Two spinless fermions in a harmonic trap with a barrier, in one dimension

Two spinless fermions (ħ = m = 1) move in the continuum on the whole line, in the potential v(x) = 0.25x² + 3 exp(−x²/0.25). They have the Gaussian repulsion w(r) = 4 exp(−4r²). E is the lowest level, and E′ the second level.

Bounds, including those on orbital energies and Onsager's cost, are rounded outwards (lower ones down, upper ones up). Gaps come from the printed numbers.

Cutting the line at ±6 with Neumann conditions can only lower E, and v ≥ 9.000 outside. With one or two particles out there, their repulsion dropped and the rest bounded as below, the energy is at least 1.040 + 9.000 = 10.040 or 2 × 9.000 = 18.000. So a lower bound for |x| < 6 holds on the whole line, up to 10.040.

Inside the cuts, orbitals 1 to 4 have energies of at least 1.0403, 1.1954, 2.3121, 2.6389. Dropping w gives E ≥ 1.0403 + 1.1954 = 2.2357.

Onsager: w is positive definite, so the two particles with countercharges 0.4 and 0.4 at −1.25 and 1.25 have energy ≥ 0, self-terms included. In place of their repulsion, v gains 0.4w(|x + 1.25|) + 0.4w(|x − 1.25|), at a cost of ½(2 + 0.4² + 0.4²)w(0) + 0.16w(2.5) ≤ 4.641. The new levels inside the cuts give E ≥ 1.732 + 1.889 − 4.641 = −1.020, worse than dropping w.

A preliminary trial state gives E ≤ 2.25. Bazley's inequality w ≥ P[P(w + c)⁻¹P]⁻¹P − c holds for any projection P and shift c > 0. If P keeps the orbital products with energy under the cutoff 2.25 + c, all others stay at or above 2.25, and a finite matrix gives the bound. For the orbitals (1,2) alone, ⟨w⟩ ≈ 0.761 − 0.749 ≈ 0.012 would become 1/0.9940 − 1 ≈ 0.006 at c = 1. The cutoff 3.25 keeps one state and gives 2.241. The best trial state's main configurations in the first eight orbitals have these uncertified weights.
orbitals | energy | in that matrix's lowest state | in the best trial state
(1,2) | 1.0403 + 1.1954 = 2.2357 | 1.0000 | 0.9994
(2,3) | 1.1954 + 2.3121 = 3.5075 | left out | 0.0003
all others | – | under 0.0005 | 0.0003

Rayleigh–Ritz with walls at ±6 gives upper bounds, and gaps are relative to w's effect, 0.00971.
c | cutoff | Neumann states | lower | upper | gap | time
1 | 3.25 | 1 | 2.2418 | 2.2475 | 59% | 30 ms
2 | 4.25 | 5 | 2.2433 | 2.2468 | 36% | 40 ms
5 | 7.25 | 19 | 2.2447 | 2.2462 | 15% | 40 ms
10 | 12.25 | 65 | 2.24523 | 2.24569 | 4.7% | 50 ms
30 | 32.25 | 298 | 2.245390 | 2.245407 | 0.18% | 0.13 s
At the fixed cutoff 12.25, c = 0.5 gives 2.24236, c = 5 gives 2.24487, c = 10 gives 2.24523 and c = 11 gives only the omitted states' 12.25 − 11 = 1.25. Altogether 2.245390 ≤ E ≤ 2.245407.

The same method encloses the other states.
state | bound without w (inside the cuts) | main orbitals and weight | lower | upper | minus E
second level | 3.3524 | (1,3), 97% | 3.420572 | 3.420672 | [1.175165, 1.175282]
third level | 3.5075 | (2,3), 88% | 3.586877 | 3.586970 | [1.341470, 1.341580]

Other repulsions give:
w | E | E′ − E
0.4 exp(−4r²) | [2.23690, 2.23691] | [1.12497, 1.12500]
exp(−4r²) | [2.23852, 2.23854] | [1.13610, 1.13614]
2 exp(−4r²) | [2.24102, 2.24104] | [1.15179, 1.15187]
6 exp(−4r²) | [2.24910, 2.24913] | [1.19130, 1.19147]